The quadrupole moment Θ_zz of BaS from density matrices under an energy cap

BaS has a bond of 2.53 Å, with z pointing from Ba to S. Ĥ is the Coulomb Hamiltonian of 8 electrons (18 more are frozen) in 9 orbitals: 6σ² 7σ² 3π⁴ of Hartree–Fock (RHF) in def2-TZVP (whose core potential replaces a further 46 electrons, not counted in the labels), and the span of their 5 most occupied MP2 natural virtuals. Its rounded integrals define a finite-basis problem, not the continuum one. Energies are in mEh, with totals counted from E(RHF) = −422.681 Eh. The Fock levels are 6σ −695, 7σ −245, 3π −243, 4π 348, 8σ 381 and 1δ 683. Percentages are uncertified weights of vectors in excitations i → a of the RHF determinant (only the largest are listed).

ψ is the lowest of 1380 ¹A₁ states (in C₂v), and A is the quadrupole moment Θ_zz, ½Σq(3z² − r²) over all charges q, about the centre of nuclear charge (in ea₀²). Operators are projected on these states. Enclose ⟨A⟩ in ψ by semidefinite programs over the 498 elements of the one- and two-electron density matrices, given the electron number N, the spin S and an upper bound U on the energy. Bounds are rounded outwards. Widths are taken from the printed bounds; other table entries, intermediate steps and diagnostics use unrounded values.

The one-electron matrix of A has the rounded eigenvalues −23.44, −15.23 (×2), −11.52 (×2), −10.68, −6.72, −2.18 (×2), and the nuclei and frozen electrons add 82.25. Filling the unrounded ones from either end with 4 pairs gives A₋ = −48.6 ≤ A ≤ A₊ = 38.8. Shell by shell, RHF gives 82.252 (nuclei and frozen electrons) − 2×12.457 (6σ) − 2×15.617 (7σ) − 4×9.972 (3π) ≈ −13.78. Every state has ⟨O†O⟩ ≥ 0 for O ~ aa (D), a†a† (Q) and a†a (G), and ⟨O†O + OO†⟩ ≥ 0 for aaa (T1) and a†aa (T2). For O ~ a†a that keep its spin and spatial symmetry, the eigenstate ψ also obeys 8 Brillouin equations ⟨[Ĥ, O]⟩ = 0 (B) and, being the lowest, stability, ⟨[O†, [Ĥ, O]]⟩ ≥ 0 (St). So ⟨A⟩ lies between the extremes of A over all density matrices that pass these tests and have ⟨Ĥ⟩ ≤ U; no gap is needed. With U = −87.37, from full CI, verified dual solutions give these intervals, whose widths are in units of 0.540, the distance from RHF's −13.784 to the uncertified true −13.244:
conditions | largest block | seconds | energy ≥ | ⟨A⟩ | width
D and occupations ≤ 2 | 17 | 0.40 | −1730 | [−44.4, 23.8] | 130
DQ | 17 | 0.43 | −546 | [−27.9, 7.5] | 66
DQG | 25 | 1.3 | −106 | [−17.2, −8.8] | 16
DQG + B | 25 | 0.93 | −106 | [−14.1, −11.7] | 4.4
DQG + T1 + T2 | 196 | 29 | −87.95 | [−14.0, −12.4] | 3.0
DQG + T1 + T2 + B | 196 | 28 | −87.95 | [−13.40, −13.05] | 0.65

B removes 71% of the DQG width. It cannot raise the energy bound, since the relaxed set is closed under orbital rotations. T1 and T2 take the distance from that bound to U from 18.63 to 0.58, for which a square-root law predicts a width of 8.4×√(0.58/18.63) ≈ 1.5; it is 1.6. Keeping occupations between 0 and 2, DQG + B gives [−14.5, −11.2] without D, [−14.3, −11.5] without Q and [−20.0, 2.5] without G.

On states of this N and S, with the squares O†O sorted by O's spin, the DQG certificates read, with rounded multipliers, A + 17.2 ⪰ 0.114(U − Ĥ) + squares, whose mean in ψ includes 53% from singlet G, 17% from triplet G and 12% from triplet D; and −8.8 − A ⪰ 0.117(U − Ĥ) + squares, whose mean in ψ includes 59% from singlet G, 15% from triplet G and 11% from singlet D. DQG's extreme one-electron density matrices (uncertified) differ most in:
element | of A | at the minimum | in ψ | at the maximum
3π–4π | 6.4 | −0.143 | −0.004 | 0.140
6σ–8σ | 3.21 | −0.053 | 0.013 | 0.070
4π (one orbital) | −7.44 | 0.047 | 0.035 | 0.061
7σ | −15.62 | 1.959 | 1.965 | 1.946
The minimum has |⟨[Ĥ, O]⟩| = 210 for the rotation of 3π into 4π, and a violated doublet T2 condition, led by a†(1δ) a(1δ) a(3π). The maximum has |⟨[Ĥ, O]⟩| = 210 for the rotation of 3π into 4π, and a violated doublet T2 condition, led by a†(7σ) a(6σ) a(4π).

Looser caps give these intervals, beside the extremes over genuine states under the same cap:
cap U | all ¹A₁ states (uncertified) | DQG | DQG + B | DQG + B + St
none | – | [−48.6, 38.8] | [−36.7, 30.7] | [−26.5, 15.5]
0 (RHF) | [−22.3, −3.9] | [−23.0, −2.8] | [−15.7, −8.9] | [−15.7, −8.9]
−82.3 (CISD) | [−15.5, −11.0] | [−17.8, −8.3] | [−14.2, −11.5] | [−14.2, −11.5]
−87.37 (full CI) | [−13.33, −13.16] | [−17.2, −8.8] | [−14.1, −11.7] | [−14.1, −11.7]

Under the RHF and CISD caps, DQG + B gives a narrower interval than perfect knowledge of which density matrices belong to states would. With no cap, B and St leave 48% of DQG's interval, and B alone 77%. The RHF value, −13.784, is first excluded by DQG + T1 + T2 + B, and that proves that correlation in this space raises ⟨A⟩ by 0.38 to 0.74 ea₀². ⟨A⟩ is negative, as DQG is the first to prove.